Thermal magnetization of the spin-½ anisotropic XY ferromagnet in a field on the square–hexagon–dodecagon lattice at T = 16

The infinite square–hexagon–dodecagon lattice has sites A to L in each cell (x,y). The bonds are A–B, A–C, A–L(0,−1), B–D, B–K(1,−1), C–D, C–E, D–F, E–G, E–H, F–I, F–J, G–J(−1,0), G–K, H–I, H–K, I–L, J–L and their translates, where a bare letter means cell 0. Each site has Pauli matrices X, Y, Z, and H is the sum of −2 XᵢXⱼ − YᵢYⱼ over bonds and −Zᵢ over sites. Bound ⟨Z₁⟩, where spin 1 is on A, in any equilibrium state at temperature T = 16 that has all of H's symmetries.

Bounds are rounded outwards (lower ones down, upper ones up), unless marked "about". Gaps come from the printed numbers.

In equilibrium no local operator a can lower the free energy, which gives the energy–entropy balance ⟨a†[H,a]⟩/T ≥ ⟨a†a⟩ ln(⟨a†a⟩/⟨aa†⟩). The right side is convex, and so at least its tangent (1 + t)⟨a†a⟩ − c⟨aa†⟩ whenever c ≥ eᵗ.

Number the nearby sites 2 = B, 3 = C, 4 = L(0,−1), 5 = D, 6 = K(1,−1). Then [H, X₁] = 2iZ₁Y₂ + 2iZ₁Y₃ + 2iZ₁Y₄ − 2iY₁ and [H, Z₁] = 4iY₁X₂ − 2iX₁Y₂ + 4iY₁X₃ − 2iX₁Y₃ + 4iY₁X₄ − 2iX₁Y₄, and so on. Symmetry, with complex conjugation, reduces the averages needed below to m₁ = ⟨Z₁⟩, m₂ = ⟨X₁X₂⟩, m₃ = ⟨Y₁Y₂⟩, m₄ = ⟨Y₁Y₃⟩, m₅ = ⟨Y₁Y₄⟩, m₆ = ⟨X₁X₃⟩ and m₇ = ⟨X₁X₄⟩. Each inequality is scaled to whole numbers.

For a lower bound:
a = X₂ + iY₂ has ⟨a†a⟩ = 2 − 2m₁, ⟨aa†⟩ = 2 + 2m₁ and ⟨a†[H,a]⟩ = −4 + 4m₁ + 4m₂ + 2m₃ + 2m₄ + 2m₅ + 4m₆ + 4m₇, and with t = 1/4, c = 9/7 gives −10 + 298m₁ + 14m₂ + 7m₃ + 7m₄ + 7m₅ + 14m₆ + 14m₇ ≥ 0.
As no m exceeds 1 in size, m₁ ≥ −53/298, about −0.178.

For an upper bound:
a = X₂ − iY₂ has ⟨a†a⟩ = 2 + 2m₁, ⟨aa†⟩ = 2 − 2m₁ and ⟨a†[H,a]⟩ = 4 + 4m₁ + 4m₂ + 2m₃ + 2m₄ + 2m₅ + 4m₆ + 4m₇, and with t = 1/2, c = 5/3 gives 14 − 146m₁ + 6m₂ + 3m₃ + 3m₄ + 3m₅ + 6m₆ + 6m₇ ≥ 0.
As no m exceeds 1 in size, m₁ ≤ 41/146, about 0.281.

Imposing this for every a on k connected sites, at 12 equally spaced t up to ±0.55, with stationarity and positive density matrices on k + 1 sites, is a semidefinite program. Gaps are relative to the last interval's midpoint, 0.0610.
k | shapes of k sites | unknown averages | m₁ ≥ | m₁ ≤ | gap | time
1 | 1 | 10 | −0.139 | 0.229 | 603% | 0.07 s
2 | 3 | 40 | 0.033 | 0.090 | 93% | 0.3 s
3 | 3 | 281 | 0.042 | 0.080 | 62% | 7 s

At k = 3, the range is [−0.967, 0.967] without the balance inequalities, [0.041, 0.109] with only the negative t, [0.039, 0.080] with only the positive t, and [0.041, 0.081] with four t up to ±0.45. Leaving out stationarity changes neither end by as much as 0.001. At other temperatures, with the t spaced to suit, it is [0.014, 0.017] at T = 64, [0.026, 0.036] at T = 32, [0.039, 0.182] at T = 8 and [−0.038, 0.356] at T = 4.